The saturation field of a spin-½ Heisenberg strip with two sites, one triangle and two squares per cell

Each cell n ∈ ℤ has spins aₙ and bₙ of length ½ (ħ = 1), and

H = H₀ − h Sᶻ_total, with H₀ = Σₙ [−aₙ·aₙ₊₁ + 1.5 (aₙ·bₙ₊₁ + bₙ·aₙ₊₂ + aₙ·aₙ₊₂)].

Bracket h_sat, the least h at which the polarized state is a ground state.

Bounds and percentage ranges are rounded outwards (lower ends down, upper ends up), but values after ≈ are rounded to the nearest. Excesses come from the printed numbers.

The polarized state has ⟨H₀⟩ = −1/4 + 3 × 1.5 × 1/4 = 0.875 per cell. A magnon (one spin lowered by a step) of momentum k costs an eigenvalue of h + T, where the Hermitian matrix T has

T_aa = −2 − cos k + 1.5 cos 2k, T_bb = −1.5, T_ab = 0.75 (e^(ik) + e^(−2ik)).

With u = cos k, det(h + T) = h² + 3u²h − uh − 5h − 4.5u³ − 4.5u² + 4.875u + 4.125. This is h(h − 3) at k = 0 and (h − 1.5)(h + 0.5) at k = π. Over all k, the largest root in h occurs at k ≈ 0.519π. Below it a magnon lowers the energy, so h_sat ≥ h₁ ≈ 3.96693.

For each spin let ν = ½ − Sᶻ and β = S⁺. Then, summing the quadratic form over sites, H = const + β†(h + T)β + V, with

V = Σₙ [−ν(aₙ)ν(aₙ₊₁) + 1.5 [ν(aₙ)ν(bₙ₊₁) + ν(bₙ)ν(aₙ₊₂) + ν(aₙ)ν(aₙ₊₂)]].

Magnons attract through ν(aₙ)ν(aₙ₊₁), so h₁ might not suffice.

N magnons that change H₀ by E prove h_sat ≥ −E/N. On Bloch sums of the magnon pairs a₁b₁, a₁a₂, a₁a₄ and b₁a₂ with momentum π, H₀ changes by [[−3.5, −0.75, 0, −0.5], [−0.75, −6.5, 1.5, −0.75], [0, 1.5, −4, 0], [−0.5, −0.75, 0, −3.5]], with lowest level at most −7.4720, so h_sat ≥ 3.7360, not yet above h₁. Each row below limits the span from the first magnon to the last, in sites ordered a₁, b₁, a₂, …, which cramps the larger N.

N | greatest span | states | momentum | mean span | h_sat ≥ | above h₁?
2 | 48 | 96 | π | 5.0 | 4.0748 | yes
3 | 24 | 552 | 0.47π | 14.1 | 3.9508 | no
4 | 16 | 1120 | 0 | 11.9 | 3.7389 | no
5 | 12 | 990 | 0.98π | 10.4 | 3.1078 | no
6 | 12 | 1584 | 0 | 10.6 | 2.8496 | no

The two magnons favour a₁a₂ (48%), a₁a₄ (18%) and a₁a₆ (7.2%), with the rest spread over other configurations.

From above, H is the sum of the translates of

K = −(1/2) (a₁·a₂ + a₂·a₃) + (3/2) (a₁·b₂ + b₁·a₃ + a₁·a₃) − h[(1/3) (aᶻ₁ + aᶻ₂ + aᶻ₃) + (1/2) (bᶻ₁ + bᶻ₂)],

whose polarized state lies below all its states with 1, 2, 3 and 4 magnons beyond h ≈ 6.655, 4.029, 2.914 and 1.439 respectively (no larger number needs more than the highest of these), so h_sat ≤ 6.655. Longer runs of sites, and added terms that cancel between translates, give these upper bounds:

best cluster tried of each length | equal shares | best terms added | excess over 4.0748 | time
a₁…a₃ | 6.655 | 4.292 | 5.3% | 0.05 s
a₁…b₃ | 6.408 | 4.289 | 5.3% | 0.06 s
b₁…b₄ | 5.318 | 4.284 | 5.1% | 0.08 s
a₁…b₄ | 4.764 | 4.284 | 5.1% | 0.2 s
a₁…a₅ | 5.353 | 4.197 | 3.0% | 1 s

So 4.0748 ≤ h_sat ≤ 4.197, which exceeds h₁ by 2.7 to 5.8%. The lower bound comes from the row with N = 2 and greatest span 48, and the upper from the row a₁…a₅, by separate certificates that are not printed.

With coupling g on aₙ·bₙ₊₁ + bₙ·aₙ₊₂ + aₙ·aₙ₊₂, and 2, 3 and 4 magnons kept within spans of only 32, 16 and 10 sites, which can understate or hide their binding:

g | h₁ | reached at | from 2 to 4 magnons | best upper bound on a₁…b₄
0.375 | 0.75 | k = 0 | not needed | 0.7501
0.75 | 1.5863 | k ≈ 0.501π | 1.7465 (N = 2) | 1.8947
2.25 | 6.3970 | k ≈ 0.527π | 6.4424 (N = 2) | 6.6733
3 | 8.8388 | k ≈ 0.532π | no clear gain | 9.0632
4.5 | 13.7341 | k ≈ 0.537π | no clear gain | 13.8430